Relaxation rate of a birth–death process with cooperatively repressed production

A count n = 0, 1, 2, … rises by one at rate b(n) = 20/(n² + 4) (cooperatively repressed production) and falls by one at rate d(n) = 0.5n (decay). Bound the generator's gap Δ, with no cut-off on n.

Bounds are rounded outwards (lower ones down, upper ones up), and the constant B in Hardy's inequality is rounded up. Percentages come from the printed bounds.

For any observable f, the differences f(n+1) − f(n) decay under a tridiagonal matrix whose row n is −d(n), a(n) = b(n) + d(n+1), −b(n+1). Constants drop out, so its lowest level is Δ. A positive trial vector with successive ratios v(n) gives Chen's Barta-type bound Δ ≥ inf κ(n), κ = a(n) − d(n)/v(n−1) − b(n+1)v(n).
With v = 1, κ = (n⁴ + 2n³ + 9n² + 88n + 60)/[2(n² + 2n + 5)(n² + 4)], and runs 1.5, 2, 19/13, 27/26, 47/58, 20/29, …. Its infimum is the limit n → ∞, so Δ ≥ 1/2.
With v = 8/7, κ = (7n⁵ + 70n⁴ + 175n³ + 240n² + 5068n + 2080)/[112(n² + 2n + 5)(n² + 4)], and runs 13/14, 1.71, 1.37, 1.08, 0.962, 0.931, …. Its least value is at n = 0, so Δ ≥ 13/14.

From π(n+1)/π(n) = b(n)/d(n+1), the equilibrium π runs 0.0051, 0.0513, 0.2052, 0.3420, 0.2631, 0.1052, 0.0242, 0.0035, …, with median 3. Hardy's inequality gives Δ ≥ 1/(4B), where B is the largest product of a tail's probability and the resistance Σ1/(πb) between it and the median. From the unrounded π, the largest on each side are 0.2616 × 1.949 for n ≤ 2 and 0.1332 × 5.701 for n ≥ 5. So Δ ≥ 1/(4 × 0.76) ≥ 0.328.

To force κ ≥ x, take p(n) = b(n+1)v(n) from the pivots p(n) = a(n) − x − b(n)d(n)/p(n−1):
n | b | d | a | p at x = 1.12, rounded down | at 1.13, up
0 | 5 | 0 | 5.5 | 4.38 | 4.37
1 | 4 | 0.5 | 5 | 3.42 | 3.42
2 | 2.5 | 1 | 4 | 2.14 | 2.14
3 | 20/13 | 1.5 | 46/13 | 1.34 | 1.34
4 | 1 | 2 | 3.5 | 0.887 | 0.878
5 | 20/29 | 2.5 | 107/29 | 0.625 | 0.596
6 | 0.5 | 3 | 4 | – | 0.354
7 | 20/53 | 3.5 | 232/53 | – | −0.483
As p(5) ≥ (5/4)b(6), continue with v = 5/4. Then κ(6 + j) − 1.12 ≥ (5j⁵ + 129j⁴ + 1279j³ + 5469j² + 8404j + 880)/[50(j² + 12j + 40)(j² + 14j + 53)] ≥ 0, so Δ ≥ 1.12. The pivot −0.483 shows that a finite block has a level at or below 1.13, so Δ ≤ 1.13.

The same two tests, with x optimized:
pivots kept | tail v | Δ ≥ | Δ ≤ | width over the best upper bound | seconds
1 | 8/7 | 0.928 | 5.51 | 408% | 0.1
3 | 4/3 | 1.080 | 2.57 | 133% | 0.1
4 | 11/8 | 1.097 | 1.77 | 60% | 0.1
6 | 5/4 | 1.12196 | 1.189 | 6.0% | 0.1
7 | 11/9 | 1.12255 | 1.136 | 1.2% | 0.1
9 | 7/6 | 1.12279 | 1.12294 | 0.013% | 0.1
10 | 8/7 | 1.12279 | 1.12281 | 0.0018% | 0.2

So 1.12279 ≤ Δ ≤ 1.12281, a width of 0.0018% of the upper bound. Hardy reaches 29% of that bound, and v = 8/7 reaches 83%. The test function n has ⟨b⟩/Var n ≈ 1.619/1.366, about 1.06 times that bound (uncertified).